An electron around a charged core in a spherical shell with Robin walls: local-energy bounds

In effective atomic units, H = −½∇² − 2/r acts in the 3D continuum region 1 < r < 2, with ∂ψ/∂r = 0 at r = 1 and ∂ψ/∂r = −ψ at r = 2. Bound E, the lowest level with ℓ = 2, from both sides. Levels are counted within that sector.

Bounds, including intermediate ones, are rounded outwards (lower ones down, upper ones up). Gaps and shortfalls come from the printed numbers.

Since −2/r ≥ −2, and the lowest level without it is at least 2.022, E ≥ 0.02200.

Put r = 1 + x and write the radial function as f(x)/r. On 0 < x < 1,
  Hf = [−(1 + 2x + x²)f″ + (2 − 4x)f]/(2 + 4x + 2x²).
The boundary conditions are f′(0) = f(0) and f′(1) = −½f(1). If f > 0 inside, E lies between the extremes of the local energy e = Hf/f (Barta).

For f = a₀ + a₁x + a₂x² that means a₀ − a₁ = 0 and a₀ + 3a₁ + 5a₂ = 0, so f = 5 + 5x − 4x². Then e = (9 + 3x − 10x² + 8x³)/(5 + 15x + 11x² − 3x³ − 4x⁴), which is least near x = 0.95 and greatest at x = 0, so 0.41 ≤ E ≤ 1.8.

Degree 4 allows:
  f = 38 + 38x + 11x² − 45x³ + 12x⁴,
  f′ = 38 + 22x − 135x² + 48x³,
  f″ = 22 − 270x + 144x²,
  e = (27 + 75x + 122x² − 76x³ + 30x⁴ − 24x⁵)/(38 + 114x + 125x² + 15x³ − 67x⁴ − 21x⁵ + 12x⁶).
Expand both polynomials in x^j(1 − x)^(6 − j):
j | numerator | denominator | ratio
0 | 27 | 38 | 0.7105
1 | 237 | 342 | 0.6930
2 | 902 | 1265 | 0.7130
3 | 1702 | 2415 | 0.7048
4 | 1689 | 2438 | 0.6928
5 | 833 | 1188 | 0.7012
6 | 154 | 216 | 0.7130
The denominators are positive, so f has no other zero and e is a weighted mean of the ratios. Rows 4 and 2, rounded outwards, prove 0.6927 ≤ E ≤ 0.7131. Subdivision sharpens that to 0.7006 ≤ E ≤ 0.7130, with e least near x = 0.62.

Degree 8 does better:
  f = 176 + 176x + 52x² − 216x³ + 83x⁴ − 52x⁵ + 51x⁶ − 25x⁷ + 5x⁸,
  f′ = 176 + 104x − 648x² + 332x³ − 260x⁴ + 306x⁵ − 175x⁶ + 40x⁷,
  f″ = 104 − 1296x + 996x² − 1040x³ + 1530x⁴ − 1050x⁵ + 280x⁶,
  e = (124 + 368x + 446x² − 148x³ + 292x⁴ − 703x⁵ + 300x⁶ + 118x⁷ − 85x⁸ − 10x⁹)/(176 + 528x + 580x² + 64x³ − 297x⁴ − 102x⁵ + 30x⁶ + 25x⁷ + 6x⁸ − 15x⁹ + 5x¹⁰).
Expand both polynomials in x^j(1 − x)^(10 − j):
j | numerator | denominator | ratio
0 | 124 | 176 | 0.70455
1 | 1608 | 2288 | 0.70280
2 | 9338 | 13252 | 0.70465
3 | 31548 | 44832 | 0.70369
4 | 68696 | 97703 | 0.70311
5 | 100533 | 142820 | 0.70391
6 | 99613 | 141393 | 0.70451
7 | 65716 | 93377 | 0.70377
8 | 27627 | 39298 | 0.70301
9 | 6695 | 9500 | 0.70474
10 | 702 | 1000 | 0.70200
Rows 10 and 9 prove 0.70200 ≤ E ≤ 0.70474.

The next level in the sector is Δ ≈ 5.82 higher. Polynomials fitted to flatten e about a numerical solution's energy, checked exactly, give:
degree | lower | upper | gap/Δ | seconds
4 | 0.7017 | 0.7064 | 8.1e-4 | 0.008
6 | 0.7023 | 0.7052 | 5.0e-4 | 0.01
8 | 0.70358 | 0.70376 | 3.1e-5 | 0.01
10 | 0.7036644 | 0.7036733 | 1.5e-6 | 0.02
13 | 0.703668773 | 0.703668863 | 1.5e-8 | 0.02

At E ≈ 0.7037 the eigenfunction's series begins 1 + x + 0.296x² − 1.23x³ + 0.515x⁴ − 0.455x⁵, and f/176 begins 1 + x + 0.295x² − 1.23x³ + 0.472x⁴ − 0.295x⁵. The printed f of degree 8 has ⟨r⟩ ≈ 1.555, against 1.555 for the eigenfunction (both uncertified). Its bounds are 4.7e-4 Δ apart, while its mean energy is only 1.3e-9 Δ above E (from unrounded values). The comparison bound falls short of the best upper bound by 0.12 Δ (potential's minimum).

Local-energy bounds on the lowest level at four values of ℓ:
ℓ | lower | upper
0 | −0.7208 | −0.7207
1 | −0.2344 | −0.2343
2 | 0.7036 | 0.7037
3 | 2.0324 | 2.0325
So E lies above the lowest levels of ℓ = 0 and 1, and below every level of ℓ = 3.